Does a stack of two dielectric layers reflect at every angle up to 90°?

An infinite stack of period 1 has thicknesses d = 0.9 and 0.1 and permittivities ε = 2.5 and 16. Let ν be the period over the vacuum wavelength, and λ = (2πν)². Light that has angle θ in vacuum obeys −(p u′)′ = λ w u, with p = 1 and w = ε − sin²θ for TE waves, or p = 1/ε and w = 1 − sin²θ/ε for TM waves. The first gap runs from ν₁ to ν₂. Is any frequency in it for both polarizations and all θ ≤ 90°?

Bounds are rounded outwards (lower ones down, upper ones up). Percentages come from the printed numbers.

As θ grows w falls, so by min–max every edge rises, and only ν₂ at 0° and ν₁ at 90° matter. At 0° the two polarizations have the same bands, so start there with TE. The edges are the two lowest antiperiodic eigenvalues λⱼ = 1/xⱼ, and by Hadamard's theorem the period's transfer matrix has (2 + tr T)/4 = Π(1 − λxⱼ). A layer with r = d/p, m = wd and φ² = λrm multiplies (u, pu′) by [[cos φ, r sin φ/φ], [−λm sin φ/φ, cos φ]]. The running product T is a power series with exact rational coefficients, shown here cut short and rounded:

through layer | r | m | T₁₁ | T₁₂ | T₂₁ | T₂₂
1 | 0.9 | 2.25 | 1 − 1.0125λ + 0.17086λ² | 0.9 − 0.30375λ | −2.25λ + 0.759375λ² | 1 − 1.0125λ + 0.17086λ²
2 | 0.1 | 1.6 | 1 − 1.3175λ + 0.33486λ² | 1 − 0.47967λ | −3.85λ + 2.6020λ² | 1 − 2.5325λ + 0.77733λ²

The full, unrounded product has
(2 + tr T)/4 ≈ 1 − 0.9625 λ + 0.2780474 λ² − 0.03120282 λ³ + 0.001859273 λ⁴ − 6.874420×10⁻⁵ λ⁵ + …

The xⱼ are the Green's operator's eigenvalues, all positive, and Newton's identities give its traces sₙ = Σ xⱼⁿ:
s₁ = Σr Σm/4 = 1×3.85/4 = 0.9625
s₂ ≈ 0.9625 s₁ − 0.2780474 × 2 ≈ 0.3703115
s₃ ≈ 0.9625 s₂ − 0.2780474 s₁ + 0.03120282 × 3 ≈ 0.1824127
s₄ ≈ 0.9625 s₃ − 0.2780474 s₂ + 0.03120282 s₁ − 0.001859273 × 4 ≈ 0.09520370
s₅ ≈ 0.9625 s₄ − 0.2780474 s₃ + 0.03120282 s₂ − 0.001859273 s₁ + 6.874420×10⁻⁵ × 5 ≈ 0.05102312

Since x₁ ≤ s₁, ν₁ ≥ 0.162 (Lyapunov, Krein). The ratio sₙ/sₙ₋₁ bounds x₁ from below, being a weighted mean of the xⱼ. Likewise the roots of (s₃ − xs₂)(s₅ − xs₄) = (s₄ − xs₃)² are Ritz values, and bound x₁ and x₂ from below. From these s₂ to s₅, x² − 0.771513x + 0.122951 ≈ 0, so x₁ ≥ 0.54655 and x₂ ≥ 0.224. Each leaves less of s₅ for the other: x₁⁵ + x₂⁵ ≤ s₅, with x₂ ≤ x₁, gives x₁ ≤ 0.55029 and x₂ ≤ 0.296. The exact traces confirm all four. Without rounding, in terms of ν = 1/(2π√x), and ending at other traces, against a true gap of about 0.1000 (uncertified, from the roots of 2 + tr T):

last trace | ν₁ | ν₂ | share of the gap proved
1 | ≥ 0.162 | ≥ 0.229 | none
2 | [0.204, 0.257] | ≥ 0.242 | none
3 | [0.211, 0.227] | ≥ 0.252 | 25.0%
4 | [0.2135, 0.2188] | [0.265, 0.511] | 46.2%
5 | [0.21455, 0.21528] | [0.292, 0.336] | 76.7%
6 | [0.214756, 0.214813] | [0.3098, 0.3177] | 95.0%
7 | [0.2147733, 0.2147775] | [0.3139, 0.3153] | 99.1%
8 | [0.2147746, 0.2147750] | [0.31464, 0.31485] | 99.9%
9 | [0.2147747, 0.2147748] | [0.314752, 0.314785] | 99.98%

For TM at 90°:

through layer | r | m | T₁₁ | T₁₂ | T₂₁ | T₂₂
1 | 2.25 | 0.54 | 1 − 0.6075λ + 0.061509λ² | 2.25 − 0.455625λ | −0.54λ + 0.10935λ² | 1 − 0.6075λ + 0.061509λ²
2 | 1.6 | 0.09375 | 1 − 1.5465λ + 0.30457λ² | 3.85 − 1.6364λ | −0.63375λ + 0.20915λ² | 1 − 0.89344λ + 0.15600λ²

The full, unrounded product has
(2 + tr T)/4 ≈ 1 − 0.6099844 λ + 0.1151418 λ² − 0.008556068 λ³ + 0.0003393722 λ⁴ − 8.368793×10⁻⁶ λ⁵ + …

s₁ = Σr Σm/4 = 3.85×0.63375/4 = 0.609984375
s₂ ≈ 0.6099844 s₁ − 0.1151418 × 2 ≈ 0.1417974
s₃ ≈ 0.6099844 s₂ − 0.1151418 s₁ + 0.008556068 × 3 ≈ 0.04192771
s₄ ≈ 0.6099844 s₃ − 0.1151418 s₂ + 0.008556068 s₁ − 0.0003393722 × 4 ≈ 0.01311002
s₅ ≈ 0.6099844 s₄ − 0.1151418 s₃ + 0.008556068 s₂ − 0.0003393722 s₁ + 8.368793×10⁻⁶ × 5 ≈ 0.004217336

From these s₂ to s₅, x² − 0.478396x + 0.0489996 ≈ 0, so x₁ ≥ 0.32984 and x₂ ≥ 0.148. Then x₁ ≤ 0.33384 and x₂ ≤ 0.200. The exact traces confirm all four. Without rounding, in terms of ν = 1/(2π√x), and ending at other traces, against a true gap of about 0.10722:

last trace | ν₁ | ν₂ | share of the gap proved
1 | ≥ 0.203 | ≥ 0.288 | none
2 | [0.259, 0.331] | ≥ 0.308 | none
3 | [0.270, 0.293] | ≥ 0.316 | 21.5%
4 | [0.2736, 0.2828] | [0.328, 0.660] | 42.2%
5 | [0.2754, 0.2772] | [0.356, 0.413] | 73.5%
6 | [0.27595, 0.27610] | [0.3771, 0.3872] | 94.2%
7 | [0.276001, 0.276013] | [0.3822, 0.3838] | 99.0%
8 | [0.2760050, 0.2760059] | [0.38307, 0.38331] | 99.9%
9 | [0.2760053, 0.2760054] | [0.383202, 0.383236] | 99.98%

So ν₁ at 90° lies in [0.2760053, 0.2760054] for TM, and nine traces likewise put it in [0.23641, 0.23642] for TE, against [0.314752, 0.314785] for ν₂ at 0°. Hence 0.2760054 < ν < 0.314752 is in the gap throughout, which is 39% of the gap proved at 0°.